Extinction rate of an epidemic with a latent stage

Each site of an infinite chain is empty (0) or holds a particle (exposed, E, or infectious, I). Strings of adjacent sites change as follows:
I → 0 at rate 1
E → I at rate 0.5
I0 → IE and 0I → EI at rate 0.25 each
E → 0 at rate 0.25
IE → II and EI → II at rate 1 each
Bound the gap α above the empty state: the supremum of the rates at which the mean particle number decays exponentially from every finite start.

Bounds are rounded outwards (lower ones down, upper ones up). Percentages come from the printed bounds.

Let [w] count the occurrences of a pattern w, with * for any site, and let a prime denote the expected rate of change. Empty sites can be eliminated, as in [E0] = [E] − [EE] − [EI]. Then
[E]′ = −0.75[E] + 0.5[I] − 1.25[EI] − 1.25[IE] − 0.5[II]
[I]′ = 0.5[E] − [I] + [EI] + [IE]
[EE]′ = −1.5[EE] + 0.25[E*I] − 1.25[EEI] − 0.25[EII] + 0.25[I*E] − 1.25[IEE] − 0.25[IIE]
[EI]′ = 0.25[I] + 0.5[EE] − 3[EI] − 0.25[II] + [EEI] + 0.25[I*I] − 1.25[IEI] − 0.25[III]
[IE]′ = 0.25[I] + 0.5[EE] − 3[IE] − 0.25[II] + 0.25[I*I] + [IEE] − 1.25[IEI] − 0.25[III]
[II]′ = 1.5[EI] + 1.5[IE] − 2[II] + 2[IEI]

Lower bounds. These equations need not close. It is enough to find a combination F, at least a multiple of the particle number, with F′ ≤ −γF in every finite configuration; then α ≥ γ.
- F = 5[E] + 4[I] has F′ = −1.75[E] − 1.5[I] − 2.25[EI] − 2.25[IE] − 2.5[II]. On the configurations E, I, EE, EI, IE, II, −F′/F is 0.35, 0.38, 0.35, 0.61, 0.61, 0.69. In general −F′ − 0.35F = 0.1[I] + 2.25[EI] + 2.25[IE] + 2.5[II] ≥ 0, so α ≥ 0.35.
- F = 50[E] + 30[I] − 16[EE] − 14[EI] − 19[IE] − 11[II] = 28[E] + 19[I] + 19[0E] + 11[0I] + 3[E0] + 6[EE] has F′ = −22.5[E] − 13.25[I] + 7.5[EE] − 7[EI] + 8[IE] + 5.25[II] − 4[E*I] + 6[EEI] + 4[EII] − 4[I*E] − 8.25[I*I] + [IEE] + 19.25[IEI] + 4[IIE] + 8.25[III]. On the configurations E, I, EE, EI, IE, II, −F′/F is 0.45, 0.44, 0.45, 0.65, 0.45, 0.43. In general −F′ − 0.42F = 0.72[E] + 0.02[I] + 0.02[0E] + 0.63[0I] + 0.76[E0] + 3.27[EI] + 11[0EI] + 4[E0I] + 9[EEI] + 4[I0E] + 8.25[I0I] + 3[IEE] ≥ 0, so α ≥ 0.42.

Upper bounds. Ending the process once its particles span more than 2 sites only speeds the decay. The shapes E, I, EE, EI, IE, II then have the generator G = [[−0.75,0.5,0,0,0,0], [0,−1.5,0,0.25,0.25,0], [0.5,0,−1.5,0.5,0.5,0], [1,0.25,0,−3,0,1.5], [1,0.25,0,0,−3,1.5], [0,2,0,0,0,−2.5]]. The vector f = (16, 6, 20, 11, 11, 6) has −Gf = (9, 3.5, 11, 6.5, 6.5, 3) ≤ 0.591f, so α ≤ 0.591. Widths 1, 2, 3, 5, 7 with f optimized give 0.750, 0.568, 0.500, 0.4705, 0.46774 (the last in 2 s).

An F with F′ ≥ −γF likewise gives α ≤ γ. Linear programs over the patterns up to each length, verified in integers, give:
length | α ≥ | α ≤ | seconds
1 | 0.359 | 1.00 | 0.2
2 | 0.447 | 0.625 | 0.2
3 | 0.46694 | 0.492 | 0.2
4 | 0.46744 | 0.4738 | 0.7
5 | 0.46747 | 0.4693 | 11

So 0.46747 ≤ α ≤ 0.46774, a width of 0.058% of the upper bound. Counts of single sites reach 77% of the upper bound.